Error bounds on the electron repulsion of H₂GaCl

H₂GaCl is planar (yz), with Ga–Cl in that order along the twofold axis z. It has Ga–H = 1.56 Å, Ga–Cl = 2.17 Å and ∠HGaCl = 115°. Ĥ is the Coulomb Hamiltonian of 10 electrons (40 more are frozen) in 9 orbitals: 12a₁² 5b₂² 13a₁² 5b₁² 6b₂² of Hartree–Fock (RHF) in cc-pVDZ, and the 4 virtual combinations closest to the STO-3G space. Its rounded integrals define a finite-basis problem, not the continuum one. Energies are in mEh, with totals counted from E(RHF) = −2383.928 Eh. The Fock levels are 12a₁ −613 (50% on Ga), 5b₂ −484 (37% on Cl), 13a₁ −473 (59% on Cl), 5b₁ −452 (95% on Cl), 6b₂ −425 (60% on Cl), 6b₁ 120 (95% on Ga), 14a₁ 242 (56% on Ga), 15a₁ 364 (63% on Ga) and 7b₂ 547 (58% on Ga). Percentages are uncertified weights of orbitals on sets of like atoms and, below, of vectors in excitations i → a of the RHF determinant (only the largest are listed).

ψ is the lowest of 1408 ¹A₁ states (in C₂v), and A is the electron repulsion, Σ1/r_ij over pairs of the 10 active electrons (in Eh). Operators are projected on these states. Enclose ⟨A⟩ in ψ from the means E, a and standard deviations σ, Δ of Ĥ, A in trial states φ: the normalized Møller–Plesset wavefunctions through a given order. A sharp floor under the second level may be used. Bounds are rounded outwards. Widths are taken from the printed bounds; other table entries, intermediate steps and diagnostics use unrounded values.

As an exception, ratios quoted in the text come from the printed numbers. Bounds on sin θ and the margin after ± are rounded up, and the worst-case cos θ down.

On the ¹A₁ states, verified factorizations give A₋ = 11.99 ≤ A ≤ A₊ = 15.88. The determinant's Δ² = 0.536² is 45% 13a₁ → 14a₁, 19% 6b₂ → 7b₂ and 14% 5b₁ → 6b₁, and its σ² = 209² is 9.9% 12a₁ 5b₂ → 14a₁ 7b₂, 6.3% 13a₁² → 14a₁² and 5.0% 13a₁ 6b₂ → 14a₁ 7b₂. The second ¹A₁ level (85% 5b₁ → 6b₁), rounded down, is β = 273. A verified Cholesky factorization of Ĥ − β plus a rank-one term proves that only ψ lies below it (this step needs the whole matrix, and is not timed below).

Write ψ = φ cos θ + χ sin θ, with χ ⊥ φ. Any admixture of levels above β adds to the spread of φ's energy, so (Temple, Eckart) tan θ ≤ σ/(β − E), which for order 1 is 77.83/(273 + 33.0): at worst, sin θ = 0.247 and cos θ = 0.9690. If B ⪰ 0 has mean b in φ, Cauchy–Schwarz gives ⟨B⟩ ≥ ⟨ψ|B|φ⟩²/b ≥ (b cos θ − Δ sin θ)²/b for a positive bracket (Weinhold). Here a = 13.130 and Δ = 0.5060. For B = A − 11.99 the bracket is 1.140×0.9690 − 0.5060×0.247 = 0.980, so ⟨A⟩ ≥ 11.99 + 0.980²/1.140 ≈ 12.83. For B = 15.88 − A the bracket is 2.750×0.9690 − 0.5060×0.247 = 2.540, so ⟨A⟩ ≤ 15.88 − 2.540²/2.750 ≈ 13.54. Without Δ, the bound a ± (A₊ − A₋) sin θ = 13.130 ± 0.959 is 2.7 times as wide.

The same steps for each trial state, with the milliseconds taken to find it, give:
φ | dimension | ms | E | σ | a | Δ | sin θ ≤ | lower | upper
RHF | 1 | <0.1 | 0.0 | 209 | 13.179 | 0.536 | 0.609 | 12.31 | 14.66
order 1 | 73 | 1 | −33.0 | 77.8 | 13.130 | 0.506 | 0.247 | 12.83 | 13.54
order 2 | 737 | 3 | −37.6 | 34.5 | 13.105 | 0.501 | 0.111 | 12.98 | 13.25
order 3 | 1357 | 4 | −38.4 | 17.0 | 13.097 | 0.499 | 0.0546 | 13.03 | 13.16
order 4 | 1408 | 5 | −38.6 | 9.12 | 13.092 | 0.499 | 0.0293 | 13.062 | 13.124
order 6 | 1408 | 7 | −38.7 | 3.41 | 13.090 | 0.499 | 0.0110 | 13.079 | 13.102
order 8 | 1408 | 8 | −38.7 | 1.79 | 13.090 | 0.499 | 0.00576 | 13.083 | 13.096

The RHF value, 13.1792, is first excluded by order 3, and order 8 proves that correlation in this space lowers ⟨A⟩ by 0.083 to 0.097 Eh. The width at order 8 is 15% of 0.0895, the distance from RHF's 13.1792 to the uncertified true 13.0897.

Diagonalization (uncertified) gives E₀ = −38.71 and ⟨A⟩ = 13.0897, and locates the slack. For some of the trial states, the table compares the bound on sin θ that an exact E₀ would allow with the true value, and then shows what the error χ is made of and how much it changes ⟨A⟩:
φ | E − E₀ | Eckart's √((E − E₀)/(β − E₀)) | true sin θ | χ | unsigned cosine of χ and (A − a)φ | linear term, sin 2θ ⟨χ, Aφ⟩ | ⟨A⟩ − a
order 1 | 5.7 | 0.14 | 0.081 | 66% doubles | 0.49 | −0.040 | −0.040
order 2 | 1.1 | 0.060 | 0.037 | 62% doubles | 0.41 | −0.015 | −0.015
order 3 | 0.26 | 0.029 | 0.018 | 48% doubles | 0.38 | −0.0070 | −0.0070
order 4 | 0.067 | 0.015 | 0.0094 | 49% doubles | 0.30 | −0.0028 | −0.0028
order 6 | 0.0059 | 0.0044 | 0.0027 | 45% doubles | 0.19 | −0.00051 | −0.00052

At order 2, the bound on sin θ is 3.0 times the truth: it allows for an error only 312 above E₀, while the root-mean-square excitation is 932.

With order 8's sin θ ≤ 0.00576, other observables are bounded too:
observable | range | RHF | a | Δ | lower | upper
electric field gradient at Ga, Σq(3x² − r²)/r⁵ over all other charges q, about that nucleus (in a.u.) | [−10.3, 12.7] | 2.808 | 2.735 | 2.65 | 2.704 | 2.767
quadrupole moment Θ_xx, ½Σq(3x² − r²) over all charges q, about the centre of nuclear charge (in ea₀²) | [−27.7, 19.4] | 4.24 | 3.86 | 6.01 | 3.79 | 3.94

Varying Ga–Cl, with new orbitals, order 8 gives:
Ga–Cl | β − E | σ | sin θ ≤ | range | a | Δ | lower | upper
1.90 Å | 364 | 0.593 | 0.00164 | [12.37, 16.46] | 13.5302 | 0.523 | 13.5284 | 13.5320
2.17 Å | 312 | 1.79 | 0.00576 | [11.99, 15.88] | 13.090 | 0.499 | 13.083 | 13.096
2.50 Å | 259 | 5.74 | 0.0222 | [11.56, 15.19] | 12.608 | 0.477 | 12.586 | 12.631
2.90 Å | 210 | 16.0 | 0.0763 | [11.11, 15.15] | 12.11 | 0.461 | 12.03 | 12.20
3.50 Å | 141 | 74.5 | 0.467 | [10.48, 15.13] | 11.52 | 0.454 | 10.95 | 12.67

So ⟨A⟩ falls at each step up to 2.90 Å.